13 repelling beads joined by 15 springs

Classical beads a to m move in three dimensions. Each of the springs ab, ah, bc, cd, ce, ck, ef, ek, em, fg, gh, hi, ij, jk, kl has the energy r²/2, and each of the 78 pairs of beads adds 1/r, r being their distance. Springs can cross. Enclose the lowest energy E₀.

Bounds are rounded outwards (lower ones down, upper ones up), the best c down, and energies in other dimensions up. Gaps come from the printed bounds.

For any w > 0, 1/r ≥ m(w) − wr²/2 with m = (3/2)w^(1/3), and equality at w = 1/r³. Giving each pair a weight w leaves Σ m(w) plus a quadratic form in the positions, with the matrix Ω = L − L(w), where L is the springs' graph Laplacian and L(w) that of the weights. So Ω ⪰ 0 proves E₀ ≥ Σ m(w).

Equal weights. The degrees are 2, 2, 4, 1, 4, 2, 2, 3, 2, 2, 4, 1, 1, and det(λ − L) = λ(λ − 1)²(λ³ − 9λ² + 21λ − 10)²(λ⁴ − 10λ³ + 33λ² − 40λ + 13). Its lowest nonzero root, 0.5045, must cover the eigenvalue 13w of L(w), so w = 0.0388 (rounded down) and E₀ ≥ 39.60.

Paths. There are 15, 24, 30, 9 pairs at graph distances D = 1, 2, 3, 4. Try w = c/D³. By Cauchy–Schwarz a pair's r² is at most D times the sum of r² along a shortest path, so it loads each spring there by c/D², shared equally among such paths. The loads, divided by c, are
bc ef jk: 1 + 4/4 + 8/9 + 3/16 = 3.0764
ce ck ek: 1 + 4/4 + 6/9 + 2/16 = 2.7917
cd em kl: 1 + 3/4 + 5/9 + 3/16 = 2.4931
ah gh hi: 1 + 3/4 + 5/9 + 1/16 = 2.3681
ab fg ij: 1 + 2/4 + 6/9 + 3/16 = 2.3542
Loads up to 1 keep Ω ⪰ 0, so c ≈ 0.3251. The unrounded c gives m ≈ 1.0314, 0.5157, 0.3438, 0.2578 and E₀ ≥ 40.48. Testing Ω directly allows c = 0.4669, for 45.67.

Free weights. E is convex in the Gram matrix of the beads, so its minimum in 12 dimensions is easy to find, and its unrounded distances give the best w, here rounded down.
pairs | D | r | w | m
ab fg ij | 1 | 1.366 | 0.392 | 1.0978
ah gh hi | 1 | 1.405 | 0.36 | 1.0671
bc ef jk | 1 | 1.580 | 0.253 | 0.9487
cd em kl | 1 | 1.381 | 0.379 | 1.0855
ce ck ek | 1 | 1.468 | 0.316 | 1.0217
ac eg ik | 2 | 2.711 | 0.0501 | 0.5530
ag ai gi | 2 | 2.326 | 0.0794 | 0.6447
bd fm jl | 2 | 2.283 | 0.084 | 0.6569
be bk cf cj ej fk | 2 | 2.601 | 0.0568 | 0.5766
bh fh hj | 2 | 2.416 | 0.0709 | 0.6208
cl cm de dk el km | 2 | 2.579 | 0.0583 | 0.5816
ad gm il | 3 | 3.637 | 0.0207 | 0.4119
ae ak cg ci ei gk | 3 | 3.281 | 0.0283 | 0.4571
af aj bg bi fi gj | 3 | 2.939 | 0.0394 | 0.5104
bf bj fj | 3 | 2.910 | 0.0405 | 0.5151
bl bm df dj fl jm | 3 | 3.823 | 0.0178 | 0.3916
ch eh hk | 3 | 3.193 | 0.0307 | 0.4697
dl dm lm | 3 | 3.231 | 0.0296 | 0.4640
al am dg di gl im | 4 | 4.554 | 0.0105 | 0.3285
dh hl hm | 4 | 4.424 | 0.0115 | 0.3386
Ω has the diagonal 0.862, 0.891, 2.368, 0.272, 2.368, 0.891, 0.862, 1.581, 0.862, 0.891, 2.368, 0.272, 0.272, and exact elimination finds only the positive pivots 0.862, 0.462, 1.27, 0.08, 1.73, 0.633, 0.147, 0.224, 0.183, 0.01, 0.02, 0.001. So E₀ ≥ 46.761. Weights of 14 digits (0.03 s) give 46.785848, and with the best of 150 descents in 3D,
46.785848 ≤ E₀ ≤ 46.785849.

Relative to the upper bound, the gap is 15% with equal weights, 13% with paths, 2.4% with the best c and under 0.0001% with free weights. The relaxed optimum spans 3 dimensions (numerically), with Σx² = 27.2, 13.2, 13.2 along its principal axes. The best energies found in 1D (69.8623) and in 2D (48.8818) obey the same bound.